Second-order bounds on the C4–C12 π bond order in 1,4-dinitrobenzene

1,4-Dinitrobenzene, C₆H₄N₂O₄, has the SMILES O=[N+]([O-])c1ccc([N+](=O)[O-])cc1, whose order numbers its heavy atoms. It is held planar, with these (y, z) in Å and their images under y → −y and z → −z: O1 (1.09, 3.41), N2 (0, 2.84), C4 (0, 1.37), C5 (1.22, 0.70). Hydrogens lie on the outer bisectors, with C–H = 1.09 Å. Ĥ is the Coulomb Hamiltonian of 8 of its 14 valence π electrons (78 electrons in all are frozen) in 9 orbitals: π₄² π₅² π₆² π₇² of Hartree–Fock (RHF) in 6-31G, and the 5 virtual π combinations closest to the STO-3G space. Its rounded integrals define a finite-basis problem, not the continuum one. Energies are in Eh, with totals counted from E(RHF) = −637.317 Eh. The Fock levels are π₄ −0.467, π₅ −0.467, π₆ −0.428 (32% each on C4 and C7), π₇ −0.404, π₈ 0.033 (12% each on N2 and N8), π₉ 0.094 (21% each on N2 and N8), π₁₀ 0.158, π₁₁ 0.202 (22% each on C4 and C7) and π₁₂ 0.387. Percentages are uncertified weights of orbitals on atoms and, below, of vectors in excitations i → a of the RHF determinant (only the largest are listed).

ψ is the lowest of 1368 ¹Ag states (in D₂h), and A is the C4–C12 π bond order, ½(u†v + v†u) summed over spin, for their atomic p_x orbitals u and v, averaged over its D₂h images. Operators are projected on these states. Atomic orbitals are the valence STO-3G functions, projected on all valence π orbitals, inactive ones included, and Löwdin-orthogonalized. Enclose ⟨A⟩ in ψ with a width quadratic in the error of the trial states φ: the normalized Møller–Plesset wavefunctions through a given order. A sharp floor under the second level may be used. Bounds are rounded outwards. Widths are taken from the printed bounds; other table entries, intermediate steps and diagnostics use unrounded values.

As exceptions, shares of the width and ratios quoted in the text come from the printed numbers. The bound s on the sine of φ's angle to ψ is rounded up.

The one-electron matrix of A has the rounded eigenvalues −0.175, −0.17, 0 (×5), 0.002, 0.169, and the frozen electrons add 0.349. Filling the unrounded ones from either end with 4 pairs gives A₋ = −0.35 ≤ A ≤ A₊ = 0.7. The second ¹Ag level (19% π₄ π₅ → π₈ π₉), rounded down, is β = 0.147. A verified Cholesky factorization of Ĥ − β plus a rank-one term proves that only ψ lies below it (this step needs the whole matrix, and is not timed below). Let E and a be the means in φ, r = (Ĥ − E)φ, σ = ‖r‖ and f = (A − a)φ. By Temple and Eckart, the sine of φ's angle to ψ is at most s = σ/√(σ² + (β − E)²).

For x ⊥ φ, subtracting [Ĥ, |x⟩⟨φ| − |φ⟩⟨x|] from A leaves ⟨A⟩ unchanged since ψ is an eigenstate (the hypervirial theorem). In φ, the mean becomes a′ = a − 2⟨r, x⟩ and the spread ρ = ‖f − Kx‖, where K is Ĥ − E projected off φ. Splitting ψ along and across φ then puts ⟨A⟩ between a′ ∓ 2sρ + s²(A∓ − a′ ∓ 2σ‖x‖), and solving Kx ≈ f removes the term linear in s.

Order 6 has E = −0.1155 and σ = 0.005556, so s = 0.005556/√(0.005556² + 0.2625²) ≈ 0.0212. It has a = 0.633969, ‖f‖ = 0.1312 and ⟨r, f⟩ = 4.52×10⁻⁵. On f, K has mean 0.63438 and root mean square 0.68506, so the best multiple is x = (0.63438/0.68506²) f = 1.35 f, with ρ = 0.1312×√(1 − (0.63438/0.68506)²) ≈ 0.0495. With x minimizing ρ among m vectors f, Kf, …:
m | ms | ρ | ‖x‖ | a′ | 2sρ | lower | upper
0 | – | 0.131 | 0 | 0.633969 | 0.00555 | 0.627 | 0.640
1 | 4 | 0.0495 | 0.177 | 0.633847 | 0.00210 | 0.6313 | 0.6360
2 | 12 | 0.0200 | 0.231 | 0.633830 | 0.000845 | 0.6325 | 0.6348
4 | 21 | 0.00481 | 0.251 | 0.633860 | 0.000204 | 0.63321 | 0.63410
8 | 31 | 0.000456 | 0.253 | 0.633868 | 1.93×10⁻⁵ | 0.63340 | 0.63392
16 | 46 | 3.90×10⁻⁶ | 0.253 | 0.633868 | 1.65×10⁻⁷ | 0.63342 | 0.63390

At m = 8 the bounds are 0.633868 − 1.93×10⁻⁵ − 0.000448×(0.984 + 0.0028) and 0.633868 + 1.93×10⁻⁵ + 0.000448×(0.066 + 0.0028). The two terms in ρ are then 7.4% of the width, against 85% at m = 0. The last x is 30% π₆ → π₁₂, 29% π₆ → π₉ and 11% π₆² → π₈ π₁₁, and its largest contributions to a′ − a are −0.00016 (π₆ → π₉), 3.9×10⁻⁵ (π₄ π₅ π₆ → π₈ π₉²) and 3.9×10⁻⁵ (π₆ → π₁₂).

Diagonalization gives 0.633862, from which these errors are counted. Each row uses the first m within 15% of its best width, and the last column divides its width by 0.00787, the distance from RHF's 0.64173 to the uncertified true 0.63386 (A₋ or A₊ marks a bound no better than that):
φ | dimension | σ | s | error of a | of the last a′ | width at m = 0 | m used | lower | upper | relative width
RHF | 1 | 0.286 | 0.890 | 0.0079 | 0.024 | 1.1 | 0 | A₋ | A₊ | 130
order 1 | 69 | 0.127 | 0.467 | 0.00076 | 0.0048 | 0.40 | 4 | 0.39 | 0.68 | 37
order 2 | 721 | 0.0674 | 0.254 | −0.00010 | 0.0014 | 0.20 | 4 | 0.565 | 0.645 | 10
order 3 | 1325 | 0.0375 | 0.143 | −4.4×10⁻⁶ | 0.00040 | 0.095 | 8 | 0.613 | 0.637 | 3.0
order 4 | 1368 | 0.0207 | 0.0788 | 0.00010 | 0.00011 | 0.048 | 8 | 0.6277 | 0.6346 | 0.88
order 6 | 1368 | 0.00556 | 0.0212 | 0.00011 | 6.4×10⁻⁶ | 0.013 | 8 | 0.63340 | 0.63392 | 0.066
order 8 | 1368 | 0.00123 | 0.00467 | 4.1×10⁻⁵ | 2.5×10⁻⁷ | 0.0026 | 16 | 0.633840 | 0.633864 | 0.0030

For RHF the commutator gains less than 15%. From order 1 to order 8, s falls 100-fold, the plain width 150-fold and the corrected one 12000-fold. The RHF value, 0.6417302, is first excluded by order 3, and order 8 proves that correlation in this space lowers ⟨A⟩ by 0.007866 to 0.007891. Of the uncertified shift, −0.0079, changes of occupation (chiefly π₄ −0.111, π₅ −0.112, π₇ −0.057, π₈ +0.116 and π₉ +0.110) supply −0.0203. The other 0.0124 is off-diagonal, A_pq times the density matrix, with its largest terms from π₆–π₉ (2×0.0456×0.0802 ≈ 0.0073) and π₈–π₁₁ (2×0.0837×0.0227 ≈ 0.0038).